The third electron miniband of an InGaAs-based superlattice with seven layers in 23 nm

At zero in-plane momentum, an electron's envelope u(z) has H = −(d/dz) p (d/dz) + V, with p = (38.1/m) meV nm² for a relative mass m. These model layers repeat without end:

layer | material | d (nm) | V (meV) | m
1 | In0.52Al0.48As | 1.5 | 520 | 0.075
2 | In0.53Ga0.47As | 5 | 0 | 0.043
3 | In0.52Al0.48As | 2 | 520 | 0.075
4 | In0.53Ga0.47As | 5 | 0 | 0.043
5 | InP | 2 | 240 | 0.08
6 | In0.52Al0.48As | 2.5 | 520 | 0.075
7 | In0.53Ga0.47As | 5 | 0 | 0.043

Enclose miniband 3 for all Bloch vectors, in meV.

All bounds are rounded outwards (lower ones down, upper ones up). Widths, gaps and percentages come from the printed bounds.

A free (Neumann) cut lets u jump, so it can only lower the levels. A hard (Dirichlet) one forces u = 0, and can only raise them. Neither leaves any dependence on the Bloch vector. Cutting all seven interfaces leaves boxes with levels V + p(jπ/d)², from j = 0 if free and j = 1 if hard. Here p ≈ 508.0, 886.0, 508.0, 886.0, 476.3, 508.0, 886.0 and pπ²/d² ≈ 2228, 349.8, 1253, 349.8, 1175, 802.2, 349.8. Rounded outwards, the free levels start 0, 0, 0, 240 and the hard ones 350, 350, 350, 1323.

Cutting through the middles of layers 1, 3 and 6 leaves three wells.

between layers | lowest free levels ≥ | lowest hard levels ≤
1 and 3 | 93.9, 415.6 | 161.7, 674.9
3 and 6 | 93.6, 363.6 | 115.6, 460.0
6 and 1 | 97.6, 420.1 | 155.6, 649.2

Sorted, these put miniband 3 in [97.6, 161.7] and miniband 4 above 363.6, which proves a gap between them.

Each level is certified by a count. A layer's solution with end values u and w gives ⟨H − E⟩ = a(u² + w²) − 2buw, where q = √(|E − V|/p), a = pq cot qd and b = pq/sin qd (hyperbolic if E < V). Adding these forms gives an exact Schur complement, a cyclic matrix in which neighbouring interfaces couple by −b (the last by +b if u is antiperiodic). So the levels below E number Σ ⌊qd/π⌋, over layers with E > V, plus that matrix's negative pivots (Wittrick–Williams).

By Floquet theory the bottom of miniband 3 is the third periodic level. At E = 145.2, with p and q unrounded in the later columns:

layer | E − V | q | qd | a | b
1 | −374.8 | 0.8590 | 1.288 | 508.14 | 260.40
2 | 145.2 | 0.4048 | 2.024 | −174.71 | 398.97
3 | −374.8 | 0.8590 | 1.718 | 465.38 | 161.81
4 | 145.2 | 0.4048 | 2.024 | −174.71 | 398.97
5 | −94.8 | 0.4462 | 0.892 | 298.21 | 209.23
6 | −374.8 | 0.8590 | 2.147 | 448.41 | 103.33
7 | 145.2 | 0.4048 | 2.024 | −174.71 | 398.97

From the interface before layer 1, the diagonal is 333.43, 333.43, 290.67, 290.67, 123.50, 746.62, 273.70 and the corner entry −398.97. These rounded entries have pivots 333, 130, −933, 319, −376, 863, 1.7, of the same signs as the exact ones, so the count is 0 + 2 = 2 and the bottom is above 145.2.

The top of miniband 3 is the third antiperiodic level. At E = 147.8:

layer | E − V | q | qd | a | b
1 | −372.2 | 0.8560 | 1.284 | 507.07 | 260.85
2 | 147.8 | 0.4084 | 2.042 | −184.42 | 406.16
3 | −372.2 | 0.8560 | 1.712 | 464.12 | 162.28
4 | 147.8 | 0.4084 | 2.042 | −184.42 | 406.16
5 | −92.2 | 0.4400 | 0.880 | 296.64 | 209.96
6 | −372.2 | 0.8560 | 2.140 | 447.04 | 103.77
7 | 147.8 | 0.4084 | 2.042 | −184.42 | 406.16

From the interface before layer 1, the diagonal is 322.65, 322.65, 279.70, 279.70, 112.22, 743.68, 262.62 and the corner entry 406.16. These rounded entries have pivots 323, 112, −1196, 302, −435, 845, −0.68, of the same signs as the exact ones, so the count is 0 + 3 = 3 and the top is below 147.8.

Bisecting on the same count gives the levels for each choice of cut:

cut at | bottom ≥ | top ≤ | excess over the last row's width | time
every interface | 0 | 350 | 1.4×10⁴% | –
every barrier | 97.6 | 161.7 | 2464% | 0.5 s
middle of layer 1 only | 115.0 | 148.8 | 1252% | 0.1 s on average
middle of layer 2 only | 133 | 383 | 9900% | –
middle of layer 3 only | 137.5 | 154.0 | 560% | –
middle of layer 4 only | 122 | 347 | 8900% | –
middle of layer 5 only | 145.01 | 150.70 | 128% | –
middle of layer 6 only | 142.25 | 152.01 | 290% | –
middle of layer 7 only | 124 | 386 | 1.0×10⁴% | –
no cut | 145.27 | 147.77 | – | 69 ms

With no cut, the bottom is also at most 145.28 and the top at least 147.76, so the width lies in [2.48, 2.50]. Miniband 2 ends in [112.61, 112.62], so the gap below lies in [32.65, 32.67]. Miniband 4 starts in [385.30, 385.31], so the gap above lies in [237.53, 237.55].